The Neumann gap of a polyomino of 14 squares

A B · · ·
C D · · ·
E F G H I
J K · · L
M N · · ·

With ∂ψ/∂n = 0 on the boundary of these 14 unit squares, the continuum −∇² has λ₁ = 0. Bound λ₂. Refine the bounds with high-order elements.

Bounds are rounded outwards (lower ones down, upper ones up). Widths come from the printed bounds.

Let m be the mean of ψ on a square. Over adjacent pairs, Σ(m − m′)² ≤ ∫|∇ψ|², and the variance within the squares is at most ∫|∇ψ|²/π². Adding the variances between and within them gives 1/λ₂ ≤ 1/a + 1/π², where a is the gap of the squares' graph Laplacian.

Dropping AC, CE, JK and MN leaves a tree. Join every pair of squares by its path. By Cauchy–Schwarz, 14/a is at most the largest total length of the paths through one link.

link | smaller side | sizes | each side's summed distances to it | total length
FG | GHIL | 4, 10 | 6, 17 | 4×10 + 10×6 + 4×17 = 168
DF | ABCD | 4, 10 | 4, 19 | 4×10 + 10×4 + 4×19 = 156
GH | HIL | 3, 11 | 3, 27 | 3×11 + 11×3 + 3×27 = 147
EF | EJM | 3, 11 | 3, 21 | 3×11 + 11×3 + 3×21 = 129
HI | IL | 2, 12 | 1, 38 | 2×12 + 12×1 + 2×38 = 112
EJ | JM | 2, 12 | 1, 32 | 2×12 + 12×1 + 2×32 = 100
BD | AB | 2, 12 | 1, 30 | 2×12 + 12×1 + 2×30 = 96
FK | KN | 2, 12 | 1, 24 | 2×12 + 12×1 + 2×24 = 84
IL | L | 1, 13 | 0, 50 | 13 + 50 = 63
JM | M | 1, 13 | 0, 44 | 13 + 44 = 57
AB | A | 1, 13 | 0, 42 | 13 + 42 = 55
KN | N | 1, 13 | 0, 36 | 13 + 36 = 49
CD | C | 1, 13 | 0, 32 | 13 + 32 = 45

So a ≥ 1/12 and λ₂ ≥ 0.0826. The full Laplacian has the diagonal (2, 2, 3, 3, 3, 4, 2, 2, 2, 3, 3, 1, 2, 2). With 0.14 taken off it, the pivots are 1.86, 1.32, 2.10, 1.16, 2.00, 1.76, 1.29, 1.09, 0.939, 1.64, −0.566, 0.940, 1.25, 0.023. Only K's is negative, so a > 0.14 and λ₂ ≥ 0.138. From above, try a bilinear ψ with these corner values:

−7 −7 −7  ·  ·  ·
−7 −6 −6  ·  ·  ·
−6 −5 −1  9 17 20
−6 −5 −1  9 19 21
−7 −6 −6  · 22 22
−7 −7 −7  ·  ·  ·

Summed from A to N, ∫|∇ψ|² = (4 + 6 + 12 + 94 + 6 + 96 + 600 + 496 + 52 + 12 + 94 + 34 + 4 + 6)/6 = 758/3, ∫ψ² = (1642 + 1524 + 1302 + 772 + 1092 + 372 + 876 + 6808 + 13366 + 1302 + 772 + 15892 + 1642 + 1524)/36 = 24443/18 and ∫ψ = 7/4. Without its mean, ψ gives λ₂ ≤ 0.187. On triangles of diameter h, Crouzeix–Raviart elements with Liu's correction, and conforming linear ones, give these lower and upper bounds:

h | edges | lower | upper | width/upper | time
1 | 95 | 0.153 | 0.187 | 18% | 10 ms
1/2 | 358 | 0.161 | 0.175 | 8.0% | 20 ms
1/4 | 1388 | 0.1655 | 0.1707 | 3.0% | 40 ms
1/8 | 5464 | 0.1669 | 0.1691 | 1.3% | 0.2 s (also bounding λ₃ to λ₆)

The finest mesh also proves λ₃ ≥ ρ = 0.406. For a normalized trial state u of energy Λ < ρ and a field σ with div σ = −Λu and σ·n = 0 on the walls, let η² = ∫|σ − ∇u|². Lehmann–Goerisch gives 1/λ₂ ≤ 1/Λ + ρη²/(Λ²(ρ − Λ)).

degree | triangles | η² | lower | upper Λ | width/upper | time
2 | 56 | 0.0039 | 0.1642 | 0.1707 | 3.8% | 20 ms
3 | 128, graded | 5.2×10⁻⁵ | 0.167924 | 0.168013 | 0.053% | 30 ms
4 | 200, graded | 1.45×10⁻⁶ | 0.1679737 | 0.16797627 | 0.0015% | 50 ms